TM gap above band 4 of a centred rectangular photonic crystal of round rods, with plane group c2mm

Light in the plane of an infinite crystal obeys −∇²E = (2πν)² εE, for the field perpendicular to the plane, where ν is 1 over the vacuum wavelength. The cell is spanned by perpendicular vectors of lengths 1 and 1.5, with the extra translation (1/2, 1/2). With centres in fractional coordinates, ε = 6 in discs of radius 0.15 centred at (0, 0.2) and (0, 0.8); ε = 6 in discs of radius 0.07 centred at (1/4, 0) and (1/4, 1/2); and ε = 1 elsewhere. Bound max ν₄(k) and min ν₅(k) over the Brillouin zone.

Bounds, including that on |k|, are rounded outwards (lower ones down, upper ones up). So are the percentages that bound gap/midgap, which come from the printed bounds on ν.

Wave vectors are listed in the reciprocal basis, so exp(2πi G·r) is periodic for integers G = (h, j) with h + j even, and |G|² = h² + (4/9)j². The discs fill f = 4×π×0.15²/1.5 ≈ 0.1885 and 4×π×0.07²/1.5 ≈ 0.04105 of the cell. So ε has mean 2.148 and Fourier coefficients 5 × Σ f F S, where F = 2J₁(x)/x at x = 2π|G| × radius, and S is the mean of exp(−2πi G·r) over the centres. These are the first few, with each entry calculated from unrounded values:

G | G² | x | F | S | coefficient
(1, 1) | 13/9 | 1.13, 0.53 | 0.848, 0.965 | 0.309, 0 | 0.247
(0, 2) | 16/9 | 1.26, 0.59 | 0.815, 0.958 | −0.809, 1 | −0.425
(2, 0) | 4 | 1.88, 0.88 | 0.617, 0.906 | 1, −1 | 0.395
(1, 3) | 5 | 2.11, 0.98 | 0.539, 0.884 | −0.809, 0 | −0.411
(2, 2) | 52/9 | 2.27, 1.06 | 0.482, 0.867 | −0.809, −1 | −0.545
(0, 4) | 64/9 | 2.51, 1.17 | 0.393, 0.838 | 0.309, 1 | 0.286
(3, 1) | 85/9 | 2.90, 1.35 | 0.260, 0.788 | 0.309, 0 | 0.076

Write [g] for a function's matrix in the kept plane waves. Ritz's method, with [ε], gives upper bounds. By Cauchy–Schwarz, multiplication by a positive g is at least the operator that is [1/g]⁻¹ on those waves and 0 on the rest. Apply that to g = c − ε, with a constant c > 6. The omitted waves then decouple and see ε = c. So replacing [ε] by c − [1/g]⁻¹ gives lower bounds, so long as each omitted wave has |k + G|² ≥ cν².

Symmetry and time reversal leave 1/4 of the zone, a quadrilateral with corners Γ = (0, 0), (0, 1), (13/18, 0) and (5/18, 1). There |k| ≤ 0.723, so c = (least omitted |G| − 0.723)²/1.1², rounded down, serves up to ν = 1.1. Where a coarse search puts the edges:

waves | next G² | c | ν₄ at Γ | ν₅ at Γ | time
17 | 64/9 | 3.12 | ≤ 0.862, no lower bound | ≤ 0.923, no lower bound | 5 ms
43 | 20 | 11.6 | [0.786, 0.838] | [0.843, 0.876] | 12 ms
133 | 541/9 | 40.8 | [0.8256, 0.8303] | [0.8681, 0.8721] | 46 ms
347 | 149 | 108 | [0.8286, 0.8299] | [0.87065, 0.87151] | 0.4 s

With 347 waves, the symmetry points and corners have:

k | vacuum ν² | ν₄ | ν₅
Γ | 0, 13/9 (×4) | [0.828, 0.830] | [0.870, 0.872]
(1/2, 1/2) | 13/36 (×2), 5/4 (×2), 85/36 (×2) | [0.779, 0.781] | [0.948, 0.950]
(0, 1) | 4/9 (×2), 1 (×2), 25/9 (×4) | [0.723, 0.724] | [1.026, 1.028]
(13/18, 0) | 0.52 (×3), 1.63, 2.30 (×2) | [0.794, 0.796] | [0.994, 0.995]

The quadratic form is convex in k. So on a triangle, the top Ritz value in the centre's four lowest states is greatest at a corner, and bounds ν₄ from above. Five triangles give ν₄ ≤ 0.8734:

corners | its ν there
Γ, (0, 1), (5/36, 1/2) | 0.8702, 0.7294, 0.7825
Γ, (13/36, 0), (1/2, 1/2) | 0.8734, 0.8441, 0.8017
Γ, (1/2, 1/2), (5/18, 1) | 0.8705, 0.8191, 0.8399
(5/36, 1/2), (0, 1), (5/18, 1) | 0.7821, 0.7348, 0.8063
(13/36, 0), (13/18, 0), (1/2, 1/2) | 0.8452, 0.8472, 0.8090

For ν₅, take the lower-bound form, replace it by its tangent in k at the centre, and add a large penalty, of rank four, on its own four lowest states there. The least eigenvalue is then at most ν₅², and concave in k, so it's least at a corner. Five triangles give ν₅ ≥ 0.8031:

corners | its ν there
Γ, (0, 1), (5/36, 1/2) | 0.8247, 1.0018, 0.9249
Γ, (13/36, 0), (1/2, 1/2) | 0.8190, 0.9042, 0.9232
Γ, (1/2, 1/2), (5/18, 1) | 0.8031, 0.9147, 0.9459
(5/36, 1/2), (0, 1), (5/18, 1) | 0.9139, 1.0208, 0.9875
(13/36, 0), (13/18, 0), (1/2, 1/2) | 0.9029, 0.9615, 0.9192

Now bisect the worst cell repeatedly, each half keeping its parent's bound if that is better.

triangles | max ν₄ ≤ | min ν₅ ≥ | gap/midgap ≥ | time
2 + 2 | 0.9384 | 0.7980 | not proved | 0.2 s
5 + 5 | 0.8734 | 0.8031 | not proved | 0.6 s
20 + 20 | 0.8426 | 0.8649 | 2.6% | 2.6 s
80 + 80 | 0.8299 | 0.8706 | 4.7% | 11 s

So 0.8299 < ν < 0.8706 has no TM mode. Conversely ν₄ ≥ 0.8286 at Γ and ν₅ ≤ 0.87151 there too, which encloses both edges and limits the ratio to 5.1%. Before rounding, the cutoff's uncertainty in those two levels makes up nearly all of the enclosures' combined width. Those two Ritz states hold 69% and 67% of their electric energy where ε = 6.

TE modes fill this gap: band 3 runs from below 0.628 at (13/18, 0) to above 0.896 at Γ.

With 149 waves and other sizes:

radius | max ν₄ | min ν₅
0.135, 0.055 | [0.912, 0.920] | [0.932, 0.940]
0.145, 0.065 | [0.851, 0.859] | [0.888, 0.894]
0.155, 0.075 | [0.803, 0.810] | [0.845, 0.851]
0.165, 0.085 | [0.767, 0.773] | [0.804, 0.810]